Seven quantum particles joined as a network of 11 bonds: bounds from springs

Seven distinguishable particles of mass 1 move in the three-dimensional continuum at zero total momentum. They are bonded along 12, 15, 16, 23, 24, 25, 26, 27, 34, 45, 56, and H = Σpᵢ²/2mᵢ + Σ_bonds v(r), with ħ = 1. Bound the ground-state energy E for v = −1/r and v = r⁴.

Bounds are rounded outwards (lower ones down, upper ones up), and the constants in their formulas in the safe direction; error margins can move even an exact value by one in its last digit. Percentages come from the printed numbers.

If the kinetic energy is at least Σap², with each p conjugate to its bond, then E is at least the sum of the lowest levels e(a) of ap² + v. The naive split divides each particle's 1/2m equally among its bonds. Any springs kr²/2 on the bonds give a split that wastes nothing: if their ground state has ⟨r²⟩ = (3/2)D on a bond, then a = kD²/2 and p = Σₗ⟨rₗ·r⟩pₗ/⟨r²⟩ (optimized Hall–Post). In the tables D, a and e are rounded down in turn, and sums count each bond of a row. For k = 1 the normal modes' z = ω² solve (z − 1)(z − 4)(z − 7)(z³ − 10z² + 30z − 26) = 0, and are 1, 1.52, 3.31, 4, 5.17, 7, so Σω = ΣD ≈ 10.97.
bonds | naive a | D | a
12, 26 | 1/6 + 1/12 = 1/4 | 0.92801 | 0.43060
15, 56 | 1/6 + 1/8 = 7/24 | 0.96166 | 0.46239
16 | 1/6 + 1/6 = 1/3 | 0.99999 | 0.49999
23 | 1/12 + 1/4 = 1/3 | 1.04104 | 0.54188
24 | 1/12 + 1/6 = 1/4 | 0.92284 | 0.42581
25 | 1/12 + 1/8 = 5/24 | 0.85232 | 0.36322
27 | 1/12 + 1/2 = 7/12 | 1.27429 | 0.81190
34 | 1/4 + 1/6 = 5/12 | 1.09753 | 0.60228
45 | 1/6 + 1/8 = 7/24 | 1.00418 | 0.50418

For v = −1/r, scaling gives e(a) = −0.25/a. The best springs obey k ∝ 1/D^(3/2), solved by iteration (0.06 s) and rounded.
bond | naive e | e at k = 1 | tuned k | D | a | e
12 (×2) | −1.0000 | −0.5806 | 0.86 | 1.0263 | 0.4529 | −0.5520
15 (×2) | −0.8572 | −0.5407 | 0.82 | 1.0584 | 0.4592 | −0.5445
16 | −0.7500 | −0.5001 | 0.75 | 1.1215 | 0.4716 | −0.5302
23 | −0.7500 | −0.4614 | 0.55 | 1.3779 | 0.5221 | −0.4789
24 | −1.0000 | −0.5872 | 0.78 | 1.0937 | 0.4665 | −0.5360
25 | −1.2000 | −0.6883 | 1 | 0.9267 | 0.4293 | −0.5824
27 | −0.4286 | −0.3080 | 0.21 | 2.6350 | 0.7290 | −0.3430
34 | −0.6000 | −0.4151 | 0.5 | 1.4759 | 0.5445 | −0.4592
45 | −0.8572 | −0.4959 | 0.71 | 1.1662 | 0.4828 | −0.5179
Summing over bonds gives E ≥ −9.3002 (naive), −5.6986 (k = 1) and −5.6406 (tuned k). Parabolas α + 0.138 kr²/2 that touch v lie above it, so envelope theory gives Σα + (3/2)Σω ≤ −7.5208 + 13.4993 × √0.138, and E ≤ −2.5060. A Gaussian with variances sD has ⟨H⟩ ≤ 3.3749/s − 8.0381/√s, so E ≤ −4.7861 at s = 0.705. Write it as exp(−ρ²/4s). Any function of this hyperradius ρ sees at most −0.74998∇² − 32.658/ρ in 18 dimensions, the operator that reproduces those terms, so E ≤ −4.9207.
Thus −5.6406 ≤ E ≤ −4.9207. Relative to the best upper bound, the three splits fall short by 89%, 16% and 15%, and the envelope misses by 49%. Tuning the springs closes 7% of the gap left at k = 1.

For v = r⁴, scaling gives e(a) ≥ 3.79967 a^(2/3). The best springs obey k ∝ D, solved by iteration (0.06 s) and rounded.
bond | naive e | e at k = 1 | tuned k | D | a | e
12 (×2) | 1.507 | 2.1666 | 0.8 | 1.02919 | 0.42369 | 2.1434
15 (×2) | 1.671 | 2.2720 | 0.83 | 1.06101 | 0.46718 | 2.2877
16 | 1.826 | 2.3936 | 0.85 | 1.09599 | 0.51050 | 2.4270
23 | 1.826 | 2.5255 | 0.87 | 1.11852 | 0.54422 | 2.5327
24 | 1.507 | 2.1505 | 0.79 | 1.01478 | 0.40676 | 2.0859
25 | 1.335 | 1.9343 | 0.74 | 0.95400 | 0.33674 | 1.8391
27 | 2.652 | 3.3068 | 1 | 1.28577 | 0.82660 | 3.3466
34 | 2.119 | 2.7098 | 0.91 | 1.16751 | 0.62020 | 2.7633
45 | 1.671 | 2.4069 | 0.86 | 1.09871 | 0.51908 | 2.4541
Summing over bonds gives E ≥ 19.292 (naive), 26.3046 (k = 1) and 26.3109 (tuned k). Parabolas α + 3.9 kr²/2 that touch v lie below it, so envelope theory gives Σα + (3/2)Σω ≥ −7.488 + 15.170 × √3.9, and E ≥ 22.470. A Gaussian with variances sD has ⟨H⟩ ≤ 3.7926/s + 194.79 s², so E ≤ 26.644 at s = 0.214. Functions of its hyperradius see at most −0.84280∇² + 0.54109 ρ⁴ in 18 dimensions, so E ≤ 26.556.
Thus 26.3109 ≤ E ≤ 26.556. Relative to the best upper bound, the three splits fall short by 27%, 0.95% and 0.92%, and the envelope misses by 15%. Tuning the springs closes 3% of the gap left at k = 1.